An electron in a layer with a Coulomb-like wall potential and an electric field: hypervirial bounds

In effective atomic units, H = −½ d²/dz² − 1/z + z acts in the 1D continuum region 0 < z < 3, with ψ = 0 on both walls. The electric force is 1, towards the left wall. Use moments of the density to locate E, the lowest level, and its force on the wall at z = R = 3, meaning −∂E/∂R at fixed potential.

Bounds, including intermediate ones, are rounded outwards (lower ones down, upper ones up). Gaps come from the printed numbers.

With z = 3x and e = 18E, u = ψ obeys −u″ + Qu = eu, where Q = −6/x + 54x. Let ∫u² dx = 1 and w = u′(1)². For g(0) = 0, the commutator with g∂ + ∂g gives ⟨Dg⟩ = g(1)w, where Dg = ½g‴ + 2(e − Q)g′ − Q′g. So
  g = x: w = 2e + 6⟨1/x⟩ − 162⟨x⟩
  g = x²: w = 4e⟨x⟩ + 18 − 270⟨x²⟩
  g = x³: w = 6e⟨x²⟩ + 3 + 30⟨x⟩ − 378⟨x³⟩
  g = x⁴: w = 8e⟨x³⟩ + 12⟨x⟩ + 42⟨x²⟩ − 486⟨x⁴⟩
  g = x⁵: w = 10e⟨x⁴⟩ + 30⟨x²⟩ + 54⟨x³⟩ − 594⟨x⁵⟩
  g = x⁶: w = 12e⟨x⁵⟩ + 60⟨x³⟩ + 66⟨x⁴⟩ − 702⟨x⁶⟩
  g = x⁷: w = 14e⟨x⁶⟩ + 105⟨x⁴⟩ + 78⟨x⁵⟩ − 810⟨x⁷⟩
If Dg > 0 inside and g(1) ≤ 0, the two sides have opposite signs, so no level has that e. Dg is linear in e, so checking two energies excludes all between. The windows below are placed knowing the levels, from local-energy bounds.

The term z is at least 0. Removing the wall at z = 3 lowers every level, to the Coulomb level n = 1, so E ≥ −1²/(2·1²) = −0.5000. The search therefore starts at e = −9.

g = x − 19x² + 80x³ − 153x⁴ + 141x⁵ − 52x⁶ has g(1) = −2 and
  x·Dg = e(2x − 76x² + 480x³ − 1224x⁴ + 1410x⁵ − 624x⁶) + 6 − 102x + 402x² + 2934x³ − 25746x⁴ + 70926x⁵ − 83754x⁶ + 36504x⁷.
At e = −9 that is 6 − 120x + 1086x² − 1386x³ − 14730x⁴ + 58236x⁵ − 78138x⁶ + 36504x⁷, which stays above 1.9 on 0 < x < 1, coming closest near x = 0.38.
At e = 3 that is 6 − 96x + 174x² + 4374x³ − 29418x⁴ + 75156x⁵ − 85626x⁶ + 36504x⁷, which stays above 0.062 on 0 < x < 1, coming closest near x = 0.13.
This excludes −9 ≤ e ≤ 3.

g = x − 31x² + 163x³ − 394x⁴ + 506x⁵ − 337x⁶ + 92x⁷ has g(1) = 0 and
  x·Dg = e(2x − 124x² + 978x³ − 3152x⁴ + 5060x⁵ − 4044x⁶ + 1288x⁷) + 6 − 69x + 7002x³ − 54510x⁴ + 178902x⁵ − 293388x⁶ + 236574x⁷ − 74520x⁸.
At e = 3 that is 6 − 63x − 372x² + 9936x³ − 63966x⁴ + 194082x⁵ − 305520x⁶ + 240438x⁷ − 74520x⁸, which stays above 0.12 on 0 < x < 1, coming closest near x = 0.34.
At e = 5 that is 6 − 59x − 620x² + 11892x³ − 70270x⁴ + 204202x⁵ − 313608x⁶ + 243014x⁷ − 74520x⁸, which stays above 0.087 on 0 < x < 1, coming closest near x = 0.14.
This excludes 3 ≤ e ≤ 5.

g = −14x² + 108x³ − 318x⁴ + 458x⁵ − 327x⁶ + 93x⁷ has g(1) = 0 and
  x·Dg = e(−56x² + 648x³ − 2544x⁴ + 4580x⁵ − 3924x⁶ + 1302x⁷) + 72x − 576x² + 4164x³ − 35712x⁴ + 142731x⁵ − 264798x⁶ + 229554x⁷ − 75330x⁸.
At e = 22 that is 72x − 1808x² + 18420x³ − 91680x⁴ + 243491x⁵ − 351126x⁶ + 258198x⁷ − 75330x⁸, which stays above 0.33x on 0 < x < 1, coming closest near x = 0.38.
At e = 25 that is 72x − 1976x² + 20364x³ − 99312x⁴ + 257231x⁵ − 362898x⁶ + 262104x⁷ − 75330x⁸, which stays above x on 0 < x < 1, coming closest near x = 0.10.
This excludes 22 ≤ e ≤ 25.

Local-energy bounds show that the lowest level is the only one between e = 5 and 22, with the next Δ ≈ 38.2 higher. For each degree of g, linear programs extend chains of excluded windows inwards from those two values until the steps become small, each aimed part of the way to the known level and checked exactly. On what is left, any g with g(1) = 1 puts w between the extremes of Dg.
degree | new windows | e ≥ | e ≤ | gap/Δ | w ≥ | w ≤ | seconds
4 | 0 | 5 | 22 | 0.45 | 0.0 | 7.3 | 0.06
6 | 0 | 5 | 22 | 0.45 | 0.0 | 3.7 | 0.08
8 | 8 | 6.1 | 14.8 | 0.23 | 0.0 | 1.6 | 0.2
10 | 12 | 9.3 | 12.7 | 0.089 | 0.45 | 1.06 | 0.4
12 | 16 | 9.9 | 11.8 | 0.050 | 0.68 | 0.89 | 0.6
14 | 18 | 9.97 | 10.93 | 0.025 | 0.703 | 0.798 | 0.8
16 | 4 | 10.14 | 10.91 | 0.020 | 0.719 | 0.796 | 0.4
The best of these give 0.563 ≤ E ≤ 0.607, and the force w/(2R³) = w/54 lies between 0.0133 and 0.0148.

The eigenfunction has e ≈ 10.464, ⟨1/x⟩ ≈ 4.661, ⟨x⟩ ≈ 0.2972 and ⟨x²⟩ ≈ 0.1100 (uncertified), so the first relation reads w ≈ 20.928 + 27.966 − 48.146 ≈ 0.75.